A quantum dot of ten unit cubes in three layers

Layer 1:
· A ·
B C ·
· · ·

Layer 2:
· · ·
D E F
G H ·

Layer 3:
· · ·
I J ·
· · ·

Layers are stacked along z, with x to the right and y up the page. Bound the lowest eigenvalue λ of the continuum −∇² in the union of A to J, with ψ = 0 on its surface. Then bound the probabilities of some well-occupied cubes.

Bounds, including those on probabilities, are rounded outwards (lower ones down, upper ones up). Gaps and the probabilities' ranges come from the printed bounds.

Enlarging the dot lowers λ, so the enclosing 3×3×3 box gives λ ≥ π²(1/9 + 1/9 + 1/9) ≥ 3.289. The ball of the same volume 10, with a radius just under 1.3366, lies lower too (Faber–Krahn), so λ ≥ π²/1.3366² ≥ 5.524. Along a wall-to-wall chord of length ℓ, the kinetic energy is at least π²/ℓ² per unit probability. Summed over the axis-parallel chords through a point, 1/ℓ² is 1/9 + 1/9 + 1/4 = 17/36 in D and E; 1/9 + 1/4 + 1/4 = 11/18 in C; 1/9 + 1/4 + 1 = 49/36 in B, I and J; 1/4 + 1/4 + 1 = 3/2 in G and H; 1/9 + 1 + 1 = 19/9 in F; 1/4 + 1 + 1 = 9/4 in A. So λ ≥ 17π²/36 ≥ 4.660.

A plane section, which costs at least its own lowest level (certified separately), can replace two of the chords. Each cube then pays for its section and for the chord normal to it.

normal | sections and their lower bounds | a cheapest cube | λ ≥
x | ACEHJ 7.68; BDGI 8.10; F 19.73 | E: 7.68 + π²/9 | 8.77
y | BCDEFIJ 3.26; GH 12.33; A 19.73 | C: 3.26 + π²/4 | 5.72
z | DEFGH 4.69; ABC 9.58; IJ 12.33 | D: 4.69 + π²/9 | 5.78

The inscribed 2×1×3 box BCDEIJ gives λ ≤ 49π²/36 ≤ 13.44. A better trial state mixes the normalized ground states of four boxes, each extended by zero: u₁ on BCDEIJ (2×1×3, level 13.44), u₂ on DEGH (2×2×1, level 14.81), u₃ on DEF (3×1×1, level 20.84) and u₄ on AC (1×2×1, level 22.21). Where they overlap, (∫uᵢuⱼ, ∫∇uᵢ·∇uⱼ) is (0.429, 2.60) for u₁u₂; (0.581, 7.00) for u₁u₃; (0.129, 0.779) for u₁u₄; (0.487, 6.53) for u₂u₃. These are rounded to the safe side, and ψ = 10u₁ + 8u₂ − u₃ + u₄ has ∫ψ² ≥ 217.808 and ∫|∇ψ|² ≤ 2521.99, so λ ≤ 11.58.

Hersch's method gives each shared face its own number p, and adds p∫ψ² over that face to the energy on one side and −p∫ψ² on the other, which changes nothing in total. Each cube then separates into intervals with these Robin coefficients at their ends (∞ at walls), and λ is at least the lowest cube's level. The table gives each interval's two coefficients and its ground state, with rounded constants and coordinates measured within the cube, and adds up the exact levels, each rounded down.

cube | x ends: ground state | y | z | level ≥
A | (∞, ∞): sin(πx) | (−3.2, ∞): sinh(3.19(1−y)) | (∞, ∞): sin(πz) | 9.86 − 10.18 + 9.86 = 9.54
B | (∞, −0.8): sin(0.759x) | (∞, ∞): sin(πy) | (∞, −1.3): sinh(0.978z) | 0.57 + 9.86 − 0.96 = 9.47
C | (0.8, ∞): sin(1.96(1−x)) | (∞, 3.2): sin(2.48y) | (∞, −1.2): sinh(0.790z) | 3.83 + 6.15 − 0.63 = 9.35
D | (∞, −0.2): sin(1.43x) | (1.7, ∞): sin(2.22(1−y)) | (1.3, 1.7): cos(1.54z − 0.70) | 2.05 + 4.94 + 2.36 = 9.35
E | (0.2, 3.2): sin(1.33(1−x) + 0.39) | (1.9, ∞): sin(2.27(1−y)) | (1.2, 1.9): cos(1.55z − 0.66) | 1.76 + 5.14 + 2.39 = 9.29
F | (−3.2, ∞): sinh(3.19(1−x)) | (∞, ∞): sin(πy) | (∞, ∞): sin(πz) | −10.18 + 9.86 + 9.86 = 9.54
G | (∞, −0.2): sin(1.43x) | (∞, −1.7): sinh(1.55y) | (∞, ∞): sin(πz) | 2.05 − 2.42 + 9.86 = 9.49
H | (0.2, ∞): sin(1.69(1−x)) | (∞, −1.9): sinh(1.80y) | (∞, ∞): sin(πz) | 2.85 − 3.24 + 9.86 = 9.47
I | (∞, −0.2): sin(1.43x) | (∞, ∞): sin(πy) | (−1.7, ∞): sinh(1.55(1−z)) | 2.05 + 9.86 − 2.42 = 9.49
J | (0.2, ∞): sin(1.69(1−x)) | (∞, ∞): sin(πy) | (−1.9, ∞): sinh(1.80(1−z)) | 2.85 + 9.86 − 3.24 = 9.47

Hence λ ≥ 9.29, set by E, which beats the planes' 8.77. Subdividing tightens this. Each row below uses the optimal p on its grid for the lower bound, and Rayleigh–Ritz with piecewise triquadratic functions for the upper one. Graded parts grow as 1:3:5 from both ends.

parts per side | numbers p | functions | lower | upper | gap/upper | time
1 | 12 | 25 | 9.37 | 10.61 | 12% | 10 ms
2 equal | 168 | 387 | 9.60 | 10.43 | 8.0% | 30 ms
4 equal | 1632 | 4039 | 9.92 | 10.33 | 4.0% | 0.4 s
4 graded | 1632 | 4039 | 10.03 | 10.31 | 2.7% | 0.4 s
6 graded | 5832 | 14795 | 10.14 | 10.29 | 1.5% | 3.4 s

Add a potential ±v where the ground state has probability P. As a trial state it gives λ(±v) ≤ λ ± vP, so with λ ≤ 10.29, Hersch's lower bounds on λ(+v) and λ(−v) confine P.

place | v | λ(+v) ≥ | λ(−v) ≥ | proved range of P | best trial state
E | 5 | 11.51 | 7.67 | 24.4% to 52.4% | 37.9%
D | 5 | 11.07 | 8.18 | 15.6% to 42.2% | 28.6%
H | 5 | 10.32 | 9.51 | 0.6% to 15.6% | 7.1%